Densest packings on the breathing square lattice that avoid given separations

The infinite breathing square lattice has sites (0,0), (3,0), (0,3), (3,3), repeated with periods (7,0) and (0,7), with metric R² = x² + y². Each site has an occupation n = 0 or 1. Pairs fall into symmetry classes, and no two particles may form a pair of an excluded class.

class | R² | example | pairs per site
1 | 9 | (0,0) to (3,0) | 1
2 | 16 | (−4,0) to (0,0) | 1
3 | 18 | (0,0) to (3,3) | 1/2
4 | 25 | (−4,0) to (0,3) | 1
5 | 32 | (−4,−4) to (0,0) | 1/2
6 | 49 | (0,0) to (7,0) | 2
7 | 58 | (0,0) to (7,3) | 2
8 | 65 | (0,−4) to (7,0) | 2

Bound the greatest density θ of this hard-core gas, over all configurations, when the excluded classes are {1, 2, 3, 4, 5}, {1, 2, 3, 4, 5, 6}, {1, 2, 3, 4, 5, 6, 7} or {1, 2, 3, 4, 5, 6, 7, 8}.

An inequality that holds in every state of a small cluster can be averaged over all the cluster's symmetry images. That makes it a linear constraint on θ = ⟨n⟩ in any configuration, periodic or not. Below, a, b, c, … are the values on a cluster's sites, in order, and brackets give the classes of their pairs.

Excluding {1, 2, 3, 4, 5}.
On the pair a (0,0), b (3,0) [excluded], ⟨(1−a)(1−b)⟩ = 1 − 2θ ≥ 0. Hence θ ≤ 1/2.
On the right triangle a (0,0), b (3,0), c (0,3) [all pairs excluded], only one particle fits, so 1 − 3θ ≥ 0. Hence θ ≤ 1/3.
On the square a (0,0), b (3,0), c (0,3), d (3,3) [all pairs excluded], only one particle fits, so 1 − 4θ ≥ 0. Hence θ ≤ 1/4.
With particles only where x + y ≡ 0 mod 7 (4-site cell), θ = 1/4 is attained.

Excluding {1, 2, 3, 4, 5, 6}.
On a (0,−4), b (−4,0), c (0,0), d (3,0), e (0,3) [all pairs excluded], only one particle fits, so 1 − 5θ ≥ 0. Hence θ ≤ 1/5.
With particles only where 2x − y ≡ 0, 17, 18, 34 mod 35 (20-site cell), θ = 1/5 is attained.

Excluding {1, 2, 3, 4, 5, 6, 7}.
On a (−4,−4), b (0,−4), c (−7,0), d (−4,0), e (0,0), f (3,0), g (−7,3), k (−4,3), l (0,3), m (3,3), add these lines, whose means follow the arrows:
  −(a + b + c + f) − 2(g + m) − 3(d + e + k + l) → −20θ
  al + bk − (af + bc) → 0, in a further class 8, with R² = 65
  gm − cf → 0, in a further class 10, with R² = 100
Over 21 allowed states the least sum is −3, so 3 − 20θ ≥ 0. Hence θ ≤ 3/20.
With particles only where 4x + y ≡ 1, 10, 12 mod 35 (20-site cell), θ = 3/20 is attained.

Excluding {1, 2, 3, 4, 5, 6, 7, 8}.
On a (−4,−4), b (0,−4), c (−7,0), d (−4,0), e (0,0), f (3,0), g (−7,3), k (−4,3), l (0,3), m (3,3), add:
  −(a + b + c + d + e + f + k + l) → −8θ
  cf − gm → 0, in class 10
Over 17 allowed states the least sum is −1, so 1 − 8θ ≥ 0. Hence θ ≤ 1/8.
With particles only where x − y ≡ 3 mod 14 (8-site cell), θ = 1/8 is attained.

excluded classes | sites in the largest cluster that the bound uses | upper bound | packing's density | gap relative to that density
{1, 2, 3, 4, 5} | 4 | 1/4 | 1/4 | 0
{1, 2, 3, 4, 5, 6} | 5 | 1/5 | 1/5 | 0
{1, 2, 3, 4, 5, 6, 7} | 10 | 3/20 | 3/20 | 0
{1, 2, 3, 4, 5, 6, 7, 8} | 10 | 1/8 | 1/8 | 0